Two atoms in a one-dimensional trap with a point barrier

Atoms A and B of masses 3 and 1 move on a continuous line, each in a harmonic trap with ħ = ω = 1, at whose centre sits a fixed point barrier C. Pairs repel by gδ(x − x′), with g(AB) = 1, g(AC) = 2 and g(BC) = 0.5. E is the lowest level of odd parity.

Bounds are rounded outwards (lower ones down, upper ones up). Gaps come from the printed numbers.

In mass-scaled coordinates this is a plane oscillator, where a pair of reduced mass μ makes a δ line of strength γ = g√μ: 1√(3/4) = 0.86603 for AB, 2√3 = 3.4641 for AC and 0.5√1 = 0.50000 for BC. Each ordering fills a wedge of angle φ, with cos²φ = (3/4) × 3/3² = 1/4 (60.00°) for BAC, cos²φ = (3/4) × 1/1² = 3/4 (30.00°) for ABC and φ = 90° for ACB. Free levels are 2, 2, 4, 4, 4, 4, 6, 6, …, and hard cores on all three pairs give 1 + 180°/90.00° in ACB, so 2 ≤ E ≤ 3.

In the free states with (1, 0) and (0, 1) quanta along and across AB, √π V = 0.86603 × [[1, 0], [0, 0]] + 3.4641 × [[1/4, 0.4330], [0.4330, 3/4]] + 0.50000 × [[3/4, −0.4330], [−0.4330, 1/4]] ≈ [[2.107, 1.283], [1.283, 2.723]], with eigenvalues 1.096 and 3.734, so first order estimates 2 + 1.096/√π = 2.618.

Weinstein weakens each line by letting it act on only n Hermite modes. With G their free resolvent, each negative eigenvalue of 1/γ + G(ε) is a level lifted above ε. Take ε = 2.41 and the mode x exp(−x²/2), which leaves 0.91 for the motion across. On one line G = Γ(−0.205)/2Γ(0.295) = −0.9371. Between lines whose directions differ by θ, √π G = Σⱼ C(2j, j) 4⁻ʲ cos²ʲ⁻¹θ (cos²θ − 2j sin²θ)/(2j + 2 − ε):
AB and AC, θ = 60.00°: √(1/4) × [−1/0.41 − (5/8)/1.59 − (33/128)/3.59 − (85/1024)/5.59 − 0.0246/7.59 + …], so the whole series gives G = −0.8245
AB and BC, θ = 30.00°: √(3/4) × [−1/0.41 + (1/8)/1.59 − (9/128)/3.59 − (135/1024)/5.59 − 0.144/7.59 + …], so G = −1.2092
AC and BC, θ = 180° − 90.00°: G = 0 at a right angle.
On AB, AC and BC, 1/γ + G = [[1.1547 − 0.9371, −0.8245, −1.2092], [−0.8245, 0.2887 − 0.9371, 0], [−1.2092, 0, 2.0000 − 0.9371]], with eigenvalues −1.35, −0.028 and 2.01. Of two free levels under 2.41, none can stay, so E ≥ 2.41. At 2.46, [[0.374, −0.754, −1.079], [−0.754, −0.492, 0], [−1.079, 0, 1.220]] lifts one of two, too few.

Rayleigh–Ritz with polynomials in each wedge's polar coordinates gives upper bounds. Gaps are relative to the shift from 2, about 0.419.
n | trial functions | lower | upper | gap | time
1 | 6 | 2.416 | 2.470 | 13% | 0.10 s
2 | 18 | 2.4182 | 2.4205 | 0.55% | 0.12 s
4 | 60 | 2.418478 | 2.418537 | 0.014% | 0.15 s
8 | 126 | 2.4185171 | 2.4185268 | 0.0023% | 0.26 s
16 | 270 | 2.4185245 | 2.4185264 | 0.00045% | 0.54 s
32 | 432 | 2.41852601 | 2.41852637 | 8.6×10⁻⁵% | 1.6 s
So 2.41852601 ≤ E ≤ 2.41852637. Eight modes give 2.233 without AB (whose trial ⟨V⟩ is 0.076), 2.037 without AC (whose trial ⟨V⟩ is 0.033) and 2.215 without BC (whose trial ⟨V⟩ is 0.156).

The same methods enclose the other low levels of this symmetry.
level | free | bounds (lower at n = 8) | all cores hard
second | 2 | [2.981549, 2.981583] | 1 + 180°/60.00° ≈ 4.000 in BAC
third | 4 | [4.159668, 4.159670] | 3 + 180°/90.00° ≈ 5.000 in ACB
fourth | 4 | [4.377935, 4.377959] | 1 + 360°/90.00° ≈ 5.000 in ACB
fifth | 4 | [4.874277, 4.874279] | 3 + 180°/60.00° ≈ 6.000 in BAC
sixth | 4 | [4.89948, 4.89961] | 1 + 360°/60.00° ≈ 7.000 in BAC

Scaling all couplings:
g(AB), g(AC), g(BC) | lower at n = 16 | upper
0.1, 0.2, 0.05 | 2.0593824 | 2.0593825
0.5, 1, 0.25 | 2.2532763 | 2.2532768
2, 4, 1 | 2.6033283 | 2.6033333
10, 20, 5 | 2.8870581 | 2.8870678